Twelve strictly correlated dipoles in a dome-shaped dot with a dome-shaped core

In the continuous plane, twelve dipoles have a density ρ that is the sum of a part ∝ (1 − r²/4) for r < 2, holding 8, and a part ∝ √(1 − r²/16) for r < 4, holding 4. Pairs at distance d repel with w = 1/d³. V is the least mean repulsion of any plan, a joint distribution of the 12 positions with density ρ.

Bounds on V are rounded outwards (lower ones down, upper ones up), and percentages come from the printed numbers unless stated otherwise.

A first bound uses only ∫r²ρ = 8·(4/3) + 4·6.4 = 544/15. As Σ_{i<j} d² = 12Σ|r_i|² − |Σr_i|², the mean d² of the 66 pairs is at most (2/11)·(544/15) ≈ 6.594, and since w is falling and convex in d², V is at least 66 times w at that d²: V ≥ 3.8.

Upper bounds. The mean number N(r) within r is 1, 2, … at r = 0.485, 0.696, 0.867, 1.02, 1.16, 1.31, 1.46, 1.62, 1.84, 2.43, 3.11. Cut ρ into 2400 thin annuli of equal weight, deal them into 200 equally likely configurations, optimize each one's angles and rotate it at random. Placing dipoles at N(r) = t, 1 + t, 2 + t, … for 0 < t < 1 gives V ≤ 20.625, the zigzag t, 2 − t, 2 + t, 4 − t, 4 + t, … gives 20.191, and annealing the deal gives 20.019 (9 s).

Lower bounds. Suppose w ≥ g = u(r) + u(r′) + Σ_{l≤L} K_l(r, r′) cos lθ at all radii and mutual angles θ, where each kernel K_l is positive semidefinite. Summed over all pairs and self-pairs, its term is a sum of squared multipole moments, which average at least those of ρ (zero for l > 0). So V ≥ 11∫ρu + ½∬ρρK₀ − ½Σ∫ρK_l(r, r). A semidefinite program finds g in 20 radial splines, and interval arithmetic checks it everywhere, lowering it slightly where needed. Gaps to the best plan are relative to its repulsion:
L | unknowns | V ≥ | gap | time | g at r = r′ = 1.3
0 | 210 | 7.143 | 64% | 5 s | 0.0569
1 | 420 | 13.390 | 33% | 7 s | 0.1549 + 0.1628 cos θ
2 | 630 | 17.058 | 15% | 8 s | 0.2896 + 0.3955 cos θ + 0.1628 cos 2θ
3 | 840 | 18.957 | 5.3% | 9 s | 0.4376 + 0.6498 cos θ + 0.3489 cos 2θ + 0.1330 cos 3θ
4 | 1050 | 19.632 | 1.9% | 8 s | 0.5601 + 0.8502 cos θ + 0.5089 cos 2θ + 0.2425 cos 3θ + 0.0806 cos 4θ
6 | 1470 | 19.793 | 1.1% | 15 s | 0.6289 + 0.9604 cos θ + 0.6021 cos 2θ + 0.3120 cos 3θ + 0.1281 cos 4θ + 0.0310 cos 5θ + 0.0010 cos 6θ
8 | 1890 | 19.796 | 1.1% | 22 s | 0.6297 + 0.9605 cos θ + 0.6034 cos 2θ + 0.3137 cos 3θ + 0.1275 cos 4θ + 0.0314 cos 5θ + 0.0015 cos 6θ + 0.0004 cos 7θ + 0.0008 cos 8θ
12 | 2730 | 19.805 | 1.1% | 41 s | 0.6296 + 0.9598 cos θ + 0.5993 cos 2θ + 0.3109 cos 3θ + 0.1296 cos 4θ + 0.0324 cos 5θ + 0.0022 cos 6θ + 0.0006 cos 7θ + 0.0016 cos 8θ + 0.0031 cos 9θ + 0.0013 cos 10θ + 0.0002 cos 11θ + 0.0004 cos 12θ

So 19.805 ≤ V ≤ 20.019. What follows is uncertified. In the best plan, multipole fluctuations account for 6% of the unrounded gap (l = 0), 11% (l = 1), 4% (l = 2), 6% (l = 3) and 4% (l = 4). The rest is any other l, w − g on the plan's pairs, and discretization.

The bound's derivative approximates the Kantorovich potential v = δV/δρ; a trap −v would balance the repulsion. The last three columns are averages over the best plan, for a dipole at r and for the count within r:
r | N(r) | ρ | v − v(3.7) | outward force | distance to nearest neighbour | count's variance
0.21 | 0.19 | 1.4 | 10.2 | 2.3 | 0.88 | 0.15
0.37 | 0.59 | 1.3 | 9.80 | 3.4 | 0.92 | 0.24
0.66 | 1.81 | 1.3 | 8.50 | 5.9 | 0.91 | 0.47
0.87 | 3.02 | 1.1 | 7.17 | 7.0 | 0.91 | 0.07
1 | 3.87 | 1.1 | 6.27 | 7.1 | 0.91 | 0.58
1.2 | 5.25 | 0.93 | 4.92 | 6.4 | 0.96 | 0.45
1.4 | 6.63 | 0.76 | 3.72 | 5.6 | 1.0 | 0.38
1.6 | 7.88 | 0.57 | 2.74 | 4.3 | 1.1 | 0.50
1.8 | 8.86 | 0.35 | 1.96 | 3.3 | 1.2 | 0.47
2.6 | 10.24 | 0.091 | 0.502 | 0.90 | 1.7 | 0.22
3.4 | 11.42 | 0.063 | 0.0809 | 0.33 | 2.3 | 0.24
3.7 | 11.78 | 0.045 | 0 | 0.23 | 2.5 | 0.17

How closely the rounded series for g follow w at r = r′ = 1.3 (rounded and not yet lowered, they can slightly exceed it):
θ | w | L = 1 | L = 2 | L = 4 | L = 12
15° | 25.5851 | 0.3122 | 0.8126 | 2.0338 | 2.3639
30° | 3.2816 | 0.2959 | 0.7135 | 1.5105 | 1.6653
45° | 1.0152 | 0.2700 | 0.5693 | 0.9092 | 0.9396
60° | 0.4552 | 0.2363 | 0.4060 | 0.4480 | 0.4488
75° | 0.2522 | 0.1970 | 0.2510 | 0.2083 | 0.2367
90° | 0.1609 | 0.1549 | 0.1268 | 0.1318 | 0.1584
105° | 0.1139 | 0.1128 | 0.0462 | 0.1111 | 0.1139
120° | 0.0876 | 0.0735 | 0.0105 | 0.0828 | 0.0838
150° | 0.0631 | 0.0139 | 0.0285 | 0.0380 | 0.0597
180° | 0.0569 | −0.0079 | 0.0569 | 0.0569 | 0.0570

Each program's dual is a relaxed pair distribution. In any plan 12 + 2⟨Σ_{i<j} cos lθ⟩ is a mean square, but these distributions need to keep it nonnegative only for l ≤ L:
l | L = 1 | L = 2 | L = 4 | L = 12 | plan
1 | 0.4 | 0.2 | 0.8 | 0.9 | 0.5
2 | −112 | 1.1 | 0.5 | 0.7 | 1.3
3 | 41 | −95 | 0.9 | 0.7 | 0.4
4 | 124 | 54 | 8 | 9 | 8
5 | −33 | 14 | −35 | 2.5 | 4
6 | −78 | 88 | 66 | 16 | 10

Some of the plan's configurations, as radii and angles from the outermost, with their repulsion before rounding:
3.5 at 0°, 2.5 at 177°, 2.2 at 251°, 1.9 at 105°, 1.6 at 320°, 1.5 at 35°, 1.1 at 210°, 1.0 at 148°, 0.90 at 275°, 0.83 at 80°, 0.73 at 355°, 0.15 at 190°: repulsion 19.6
3.1 at 0°, 2.8 at 172°, 2.5 at 253°, 1.9 at 98°, 1.5 at 318°, 1.4 at 32°, 1.2 at 208°, 1.1 at 147°, 0.94 at 269°, 0.77 at 81°, 0.64 at 349°, 0.26 at 193°: repulsion 19.5
3.4 at 0°, 2.7 at 101°, 2.2 at 290°, 1.8 at 187°, 1.4 at 35°, 1.3 at 236°, 1.2 at 341°, 1.2 at 140°, 1.0 at 87°, 0.79 at 286°, 0.55 at 193°, 0.34 at 27°: repulsion 20.0
3.6 at 0°, 2.7 at 101°, 2.2 at 290°, 1.7 at 188°, 1.4 at 36°, 1.3 at 237°, 1.3 at 342°, 1.2 at 141°, 1.0 at 88°, 0.78 at 288°, 0.50 at 192°, 0.40 at 25°: repulsion 20.1
3.3 at 0°, 3.2 at 142°, 1.7 at 307°, 1.7 at 194°, 1.5 at 46°, 1.5 at 95°, 1.3 at 251°, 1.1 at 358°, 1.0 at 143°, 0.61 at 298°, 0.60 at 204°, 0.46 at 69°: repulsion 20.6